Lowest level of a double bend of a quantum well with 100 meV barriers

In this cross-section the outer rectangles reach to infinity. The inner columns are 5, 5 and 3 nm wide, and the inner row is 6 nm high.

  1   [2]   3    4    5
  6   [7]  [8]  [9]  10
 11   12   13  [14]  15

Brackets mark the well material, with V = 0 and effective mass m = 0.35. Elsewhere V = 100 meV and m = 0.4. Bound the lowest level E of −∇·c∇ + V in the plane, where c = (38.1/m) meV·nm², and its binding energy below the continuum of the quantum wells. Where is the coarse lower bound's slack?

Bounds, including those on the binding energy, are rounded outwards (lower ones down, upper ones up). Gaps and binding energies come from the printed bounds.

In meV and nm, c = 108.9 in the well and 95.25 outside. Motion along any one column or row costs at least that line's one-dimensional lowest level ε.

line | well widths | ε ≥
column 1, 6, 11 | no well | 100
column 2, 7, 12 | unbounded | 0
column 3, 8, 13 | 6 nm | 15.6
column 4, 9, 14 | unbounded | 0
column 5, 10, 15 | no well | 100
row 1, 2, 3, 4, 5 | 5 nm | 20.2
row 6, 7, 8, 9, 10 | 13 nm | 4.6
row 11, 12, 13, 14, 15 | 3 nm | 37.4

The outermost lines put the continuum's edge between 20.2098 and 20.2099. With ε as the potential along the other axis, and the smaller c throughout, the adiabatic bound is E ≥ 11.3 by columns and 13.0 by rows. Hard walls around a 13×6 nm rectangle give E ≤ 108.9×205π²/6084 ≤ 36.3, too high to show binding.

Hersch's method gives each shared border its own number p, and adds p∫ψ² over that border to the energy on one side and −p∫ψ² on the other, which changes nothing in total. Each rectangle then separates into intervals with these Robin coefficients at their ends (c∂ψ/∂n + pψ = 0), and E is at least the lowest rectangle's level. The table gives each interval's two coefficients and its ground state, with rounded constants and coordinates measured within the rectangle, and adds up the exact levels, each rounded down.

rectangle | x ends: ground state | y ends: ground state | level ≥
1 | (open, −88): exp(0.924x) | (−6, open): exp(−0.0630y) | 100 − 81.4 − 0.4 = 18.2
2 | (88, 60): sin(0.408x + 0.47) | (−14, open): exp(−0.129y) | 18.0 − 1.9 = 16.1
3 | (−60, −20): cosh(0.634(5−x) − 0.34) | (−64, open): exp(−0.672y) | 100 − 38.4 − 43.1 = 18.5
4 | (20, 68): sin(0.470(3−x) + 0.58) | (−98, open): exp(−1.03y) | 100 + 21.0 − 100.9 = 20.1
5 | (−68, open): exp(−0.714x) | (−56, open): exp(−0.588y) | 100 − 48.6 − 33.0 = 18.4
6 | (open, −92): exp(0.966x) | (60, 6): sin(0.243y + 0.37) | 100 − 88.9 + 5.6 = 16.7
7 | (92, 2): sin(0.267x + 0.31) | (92, 14): sin(0.280y + 0.32) | 7.7 + 8.5 = 16.2
8 | (−2, 18): cos(0.145x + 0.13) | (84, 64): sin(0.359y + 0.44) | 2.2 + 14.0 = 16.2
9 | (−18, 92): sin(0.226(3−x) + 0.26) | (32, 98): sin(0.326(6−y) + 0.35) | 5.5 + 11.5 = 17.0
10 | (−92, open): exp(−0.966x) | (18, 56): sin(0.284(6−y) + 0.45) | 100 − 88.9 + 7.7 = 18.8
11 | (open, −66): exp(0.693x) | (open, −60): exp(0.630y) | 100 − 45.8 − 37.8 = 16.4
12 | (66, 6): sin(0.281x + 0.39) | (open, −92): exp(0.966y) | 100 + 7.5 − 88.9 = 18.6
13 | (−6, −26): cosh(0.312x − 0.20) | (open, −84): exp(0.882y) | 100 − 9.3 − 74.1 = 16.6
14 | (26, 86): sin(0.490(3−x) + 0.56) | (open, −32): exp(0.294y) | 26.1 − 9.5 = 16.6
15 | (−86, open): exp(−0.903x) | (open, −18): exp(0.189y) | 100 − 77.7 − 3.5 = 18.8

Hence E ≥ 16.1, set by rectangle 2. Subdividing tightens this. Each row below uses the optimal p on its grid for the lower bound, and Rayleigh–Ritz with piecewise biquadratic functions for the upper one. Those end in exponential tails.

parts per inner side | per open side | numbers p | lower | upper | gap/binding | time
1 | 1 | 22 | 16.44 | 19.00 | 85% | 8 ms
2 | 2 | 104 | 16.96 | 17.31 | 12% | 20 ms
4 | 4 | 448 | 17.119 | 17.201 | 2.7% | 50 ms
8 | 8 | 1856 | 17.169 | 17.190 | 0.70% | 0.3 s
16 | 17 | 8068 | 17.1838 | 17.1888 | 0.17% | 1.5 s

It binds by 3.0210 to 3.0261 meV (the table divides by the first), where the adiabatic bound allows 7.3 and the certificate 4.2.

With undivided rectangles, the best p makes all 15 levels equal, and their Lagrange multipliers act as probabilities. On the best trial state the 15 inequalities have a total slack of 17.1888 − 16.44 ≈ 0.75. The shares, uncertified, are:

rectangle | multiplier | trial probability | slack
8 | 35.6% | 36.1% | 15.1%
7 | 30.2% | 34.4% | 19.6%
2 | 22.6% | 18.0% | 15.3%
9 | 5.9% | 6.0% | 4.2%
3 | 1.7% | 1.9% | 36.7%
13 | 0.9% | 0.9% | 4.7%
14 | 1.2% | 0.7% | 2.1%
6 | 0.4% | 0.6% | <0.1%
1 | 0.7% | 0.5% | 0.3%
12 | 0.4% | 0.5% | 0.3%
4 | 0.1% | 0.1% | 1.6%
the other four together | 0.3% | 0.3% | 0.2%
sum as rounded | 100.0% | 100.0% | 100.1%